Barta's rule for the spin-1/2 XXZ model on a sawtooth ring of three triangles

The bonds ⟨ij⟩ are 1–2, 1–3, 1–5, 1–6, 2–3, 3–4, 3–5, 4–5, 5–6. H = Σ J [SᵢˣSⱼˣ + SᵢʸSⱼʸ + Δ SᵢᶻSⱼᶻ], in the sector whose total Sᶻ is N below its maximum. Does Barta's rule, that E₀ ≥ min Hψ/ψ for positive ψ, apply to the lowest level E₀ of the sector named? Enclose that level.
  (a) N = 3; J = 8 on 1–3, 1–5, 3–5 and 4 elsewhere; Δ = 1/2; odd under the site swap (1 3)(4 6) and odd under ↑ ↔ ↓
  (b) N = 3; J = 4 on 1–3, 1–5, 3–5 and 8 elsewhere; Δ = 1; even under the site swap (1 3)(4 6) and odd under ↑ ↔ ↓
  (c) N = 3; J = 4; Δ = −1/2; even under the site swap (1 3)(4 6) and even under ↑ ↔ ↓

Bounds are rounded outwards (lower ones down, upper ones up). Percentages come from the rounded numbers as printed.

(a) The amplitudes (with their weights) are ψ₁ on ↓↓↑↓↑↑ (4), ψ₂ on ↓↓↑↑↓↑ (4), ψ₃ on ↓↓↑↑↑↓ (4), ψ₄ on ↓↑↓↓↑↑ (4). Configurations unrelated to these vanish in this sector. The weight w counts the configurations that share an amplitude, up to a sign. H is symmetric for the squared norm Σ wψ², and ⟨H⟩ = Σ wψ(Hψ)/Σ wψ². Now
  (Hψ)₁ = −2ψ₁ + 2ψ₂ − 4ψ₃ + 6ψ₄
  (Hψ)₂ = 2ψ₁ − 6ψ₂ + 2ψ₃ − 2ψ₄
  (Hψ)₃ = −4ψ₁ + 2ψ₂ − 6ψ₄
  (Hψ)₄ = 6ψ₁ − 2ψ₂ − 6ψ₃ − 2ψ₄
The rule needs every off-diagonal element of H to be negative or zero. Around ψ₃ → ψ₁ → ψ₄ → ψ₃ the elements are −4, 6, −6. An odd number are positive, and changing the signs of amplitudes keeps the elements' product. So they cannot all be made negative, and the rule does not apply.

For an upper bound, ψ = (1, −1, 0, −1) has Hψ = (−10, 10, 0, 10) and ⟨H⟩ = (−40 − 40 − 40)/(4 + 4 + 4) = −10. Yet (3, 1, 3, 1) goes to (−10, 4, −16, −4), from which the rule would give the false E₀ ≥ −16/3.

Making every off-diagonal element negative can only lower E₀, as replacing ψ by |ψ| shows, and then the rule holds. That matrix maps (9, 7, 8, 10) to (−124, −96, −110, −136), so E₀ ≥ −124/9 ≥ −13.7778. Completing squares keeps the signs:
  ⟨ψ|H + 10|ψ⟩ = 4(ψ₁ + 2ψ₂ + ψ₃ − ψ₄)² + (4/7)(7ψ₁ − 5ψ₃ + 7ψ₄)² + (152/7)ψ₃² ≥ 0,
so E₀ ≥ −10. The bounds meet, so E₀ = −10.

(b) The amplitudes (with their weights) are ψ₁ on ↓↓↓↑↑↑ (2), ψ₂ on ↓↓↑↓↑↑ (4), ψ₃ on ↓↓↑↑↓↑ (4), ψ₄ on ↓↓↑↑↑↓ (4), ψ₅ on ↓↑↓↓↑↑ (4), ψ₆ on ↓↑↓↑↓↑ (2). Now
  (Hψ)₁ = 3ψ₁ + 8ψ₂ + 4ψ₃
  (Hψ)₂ = 4ψ₁ − 5ψ₂ + 4ψ₃ + 2ψ₄ + 2ψ₅ − 4ψ₆
  (Hψ)₃ = 2ψ₁ + 4ψ₂ − 3ψ₃ + 4ψ₄ − 4ψ₅ + 4ψ₆
  (Hψ)₄ = 2ψ₂ + 4ψ₃ + 3ψ₄ + 2ψ₅
  (Hψ)₅ = 2ψ₂ − 4ψ₃ + 2ψ₄ − 5ψ₅ + 4ψ₆
  (Hψ)₆ = −8ψ₂ + 8ψ₃ + 8ψ₅ − 9ψ₆
Around ψ₂ → ψ₁ → ψ₃ → ψ₂ the elements are 4, 4, 4, so again the rule does not apply.

For an upper bound, ψ = (−1, 5, −5, 1, −5, 11) has Hψ = (17, −101, 101, −17, 101, −219) and ⟨H⟩ = (−34 − 2020 − 2020 − 68 − 2020 − 4818)/(2 + 100 + 100 + 4 + 100 + 242) = −2745/137 ≤ −20.0364. Yet (1, 1, 1, 1, 1, 1) goes to (15, 3, 7, 11, −1, −1), from which the rule would give the false E₀ ≥ −1.

With its off-diagonal elements made negative, H maps (3, 6, 6, 2, 6, 12) to (−63, −130, −128, −42, −118, −252), so E₀ ≥ −65/3 ≥ −21.6667. Better,
  ⟨ψ|H + 21|ψ⟩ = (4/3)(6ψ₁ + 2ψ₂ + ψ₃)² + (8/3)(−2ψ₂ + 2ψ₃ + 2ψ₅ + 3ψ₆)² + (2/3)(ψ₂ + 2ψ₃ + 12ψ₄ + ψ₅)² + (4/129)(17ψ₂ + 43ψ₃ − 21ψ₅)² + (50/1419)(33ψ₂ + 25ψ₅)² + (560/33)ψ₅² ≥ 0,
so E₀ ≥ −21.

Hence −21 ≤ E₀ ≤ −20.0364, a gap of 8.7% of the trial energy's depth below the best unsymmetrized configuration (at −9). Numerically (uncertified) E₀ ≈ −20.0416, so the lower bound has over 99% of the slack.

(c) Now
  (Hψ)₁ = −(1/2)ψ₁ + 4ψ₂ + 4ψ₃
  (Hψ)₂ = 2ψ₁ + (3/2)ψ₂ + 2ψ₃ + 2ψ₄ + 4ψ₅ + 2ψ₆
  (Hψ)₃ = 2ψ₁ + 2ψ₂ + (7/2)ψ₃ + 2ψ₄ + 2ψ₅ + 2ψ₆
  (Hψ)₄ = 2ψ₂ + 2ψ₃ − (1/2)ψ₄ + 4ψ₅
  (Hψ)₅ = 4ψ₂ + 2ψ₃ + 4ψ₄ + (3/2)ψ₅ + 2ψ₆
  (Hψ)₆ = 4ψ₂ + 4ψ₃ + 4ψ₅ + (3/2)ψ₆
Around ψ₂ → ψ₁ → ψ₃ → ψ₂ the elements are 2, 4, 2, so again the rule does not apply.

For an upper bound, ψ = (2, −1, −1, 2, −1, 2) has Hψ = (−9, 9/2, 9/2, −9, 9/2, −9) and ⟨H⟩ = (−36 − 18 − 18 − 72 − 18 − 36)/(8 + 4 + 4 + 16 + 4 + 8) = −9/2 = −4.5. Yet (1, 2, 2, 1, 2, 2) goes to (31/2, 23, 23, 31/2, 23, 27), from which the rule would give the false E₀ ≥ 23/2.

With its off-diagonal elements made negative, H maps (7, 8, 6, 7, 8, 8) to (−119/2, −76, −55, −127/2, −76, −76), so E₀ ≥ −19/2 = −9.5. Better,
  ⟨ψ|H + 9/2|ψ⟩ = 8(ψ₁ + ψ₂ + ψ₃)² + 4(2ψ₂ + ψ₄ + 2ψ₅ + ψ₆)² + 8(ψ₃ + ψ₄ + ψ₅)² + 4(ψ₄ − ψ₆)² + 4(2ψ₃ + ψ₆)² ≥ 0,
so E₀ ≥ −9/2. The bounds meet, so E₀ = −9/2 = −4.5.